Ten impenetrable particles of unequal masses

Point particles of masses 1, 2, 4, 1, 4, 3, 4, 2, 1 and 6 keep that order in a hard box of length 1. H = −Σ(1/mᵢ)∂ᵢ², and ψ vanishes at every contact, so this is a billiard in a 10-simplex. Bound its ground energy E, in units of π².

Bounds are rounded outwards (lower ones down, upper ones up). Percentages come from the printed bounds.

Equal masses m are free fermions with E = 385/m, and adding mass lowers E, so 385/6 ≤ E ≤ 385.

Let s₀, …, s₁₀ be the gaps. Their product φ is positive, and its local energy Hφ/φ, whose minimum is a lower bound (Barta), is 2/(s₀s₁) + 1/(s₁s₂) + 1/(2s₂s₃) + 2/(s₃s₄) + 1/(2s₄s₅) + 2/(3s₅s₆) + 1/(2s₆s₇) + 1/(s₇s₈) + 2/(s₈s₉) + 1/(3s₉s₁₀). Apply AM–GM with the weights (8, 4, 3, 8, 3, 5, 3, 5, 7, 4)/50. The resulting monomial is least at s = (8, 12, 7, 11, 11, 8, 8, 8, 12, 11, 4)/100, so π²E ≥ 8×50³/(4⁴·7¹⁴·8⁵²·10⁵·11³³·12³³·15⁵·24⁴)^(1/50), or E ≥ 113.2.

Dropping the kinetic energy of every (k + 1)-th particle turns it into a wall that may stand anywhere. A block between walls costs e/length², and by Hölder the blocks together cost at least (Σ∛e)³. Unequal blocks are triangles and tetrahedra, certified by finite elements. Their e and all cube roots are rounded down.

k | frozen particles | blocks' masses and e | cost
1 | 1, 3, 5, 7, 9 | (2) 1/2; (1) 1; (3) 1/3; (2) 1/2; (6) 1/6 | (0.793 + 1 + 0.693 + 0.793 + 0.550)³ ≥ 56.13
1 | 2, 4, 6, 8, 10 | (1) 1; (4) 1/4; (4) 1/4; (4) 1/4; (1) 1 | (1 + 0.629 + 0.629 + 0.629 + 1)³ ≥ 58.72
2 | 1, 4, 7, 10 | (2, 4) 1.821; (4, 3) 1.450; (2, 1) 3.643 | (1.221 + 1.131 + 1.538)³ ≥ 58.86
2 | 2, 5, 8 | (1) 1; (4, 1) 2.812; (3, 4) 1.450; (1, 6) 2.475 | (1 + 1.411 + 1.131 + 1.352)³ ≥ 117.2
2 | 3, 6, 9 | (1, 2) 3.643; (1, 4) 2.812; (4, 2) 1.821; (6) 1/6 | (1.538 + 1.411 + 1.221 + 0.550)³ ≥ 105.1
3 | 1, 5, 9 | (2, 4, 1) 7.895; (3, 4, 2) 5.043; (6) 1/6 | (1.991 + 1.714 + 0.550)³ ≥ 77.03
3 | 2, 6, 10 | (1) 1; (4, 1, 4) 6.027; (4, 2, 1) 7.518 | (1 + 1.819 + 1.958)³ ≥ 109.0
3 | 3, 7 | (1, 2) 3.643; (1, 4, 3) 6.896; (2, 1, 6) 6.729 | (1.538 + 1.903 + 1.887)³ ≥ 151.2
3 | 4, 8 | (1, 2, 4) 7.518; (4, 3, 4) 3.835; (1, 6) 2.475 | (1.958 + 1.565 + 1.352)³ ≥ 115.8

Each particle moves in k of its k + 1 rows, so E ≥ 56.13 + 58.72 ≥ 114.8, E ≥ (58.86 + 117.2 + 105.1)/2 ≥ 140.5 and E ≥ (77.03 + 109.0 + 151.2 + 115.8)/3 ≥ 151.0. From above, try Πsᵃ, with a power a for each gap.

gap | adjacent Σ1/m | a | Σ(1/m)/(2a − 1) | mean s
s₀ | 1 | 3/2 | 1/2 | 4/42 = 0.095
s₁ | 1 + 1/2 = 3/2 | 7/4 | 3/5 | 4.5/42 = 0.107
s₂ | 1/2 + 1/4 = 3/4 | 5/4 | 1/2 | 3.5/42 = 0.083
s₃ | 1/4 + 1 = 5/4 | 3/2 | 5/8 | 4/42 = 0.095
s₄ | 1 + 1/4 = 5/4 | 3/2 | 5/8 | 4/42 = 0.095
s₅ | 1/4 + 1/3 = 7/12 | 5/4 | 7/18 | 3.5/42 = 0.083
s₆ | 1/3 + 1/4 = 7/12 | 5/4 | 7/18 | 3.5/42 = 0.083
s₇ | 1/4 + 1/2 = 3/4 | 5/4 | 1/2 | 3.5/42 = 0.083
s₈ | 1/2 + 1 = 3/2 | 7/4 | 3/5 | 4.5/42 = 0.107
s₉ | 1 + 1/6 = 7/6 | 3/2 | 7/12 | 4/42 = 0.095
s₁₀ | 1/6 | 1 | 1/6 | 3/42 = 0.071

With Σ(2a + 1) = 42 and the fourth column's sum, Dirichlet's integral gives π²E ≤ 41×40×(493/90)/4. A polynomial factor improves on it:

degree | terms | E ≤ | excess over 151.2 | time
0 | 1 | 227.6 | 51% | 8 ms
1 | 11 | 222.7 | 47% | 8 ms
2 | 66 | 205.5 | 36% | 20 ms
3 | 286 | 200.6 | 33% | 0.1 s

So 151.2 ≤ E ≤ 200.6, where the lower bound is the cost of freezing particles 3 and 7, since each row is a bound by itself. The last trial state has the mean gaps (0.094, 0.108, 0.087, 0.101, 0.101, 0.080, 0.080, 0.086, 0.108, 0.099, 0.056).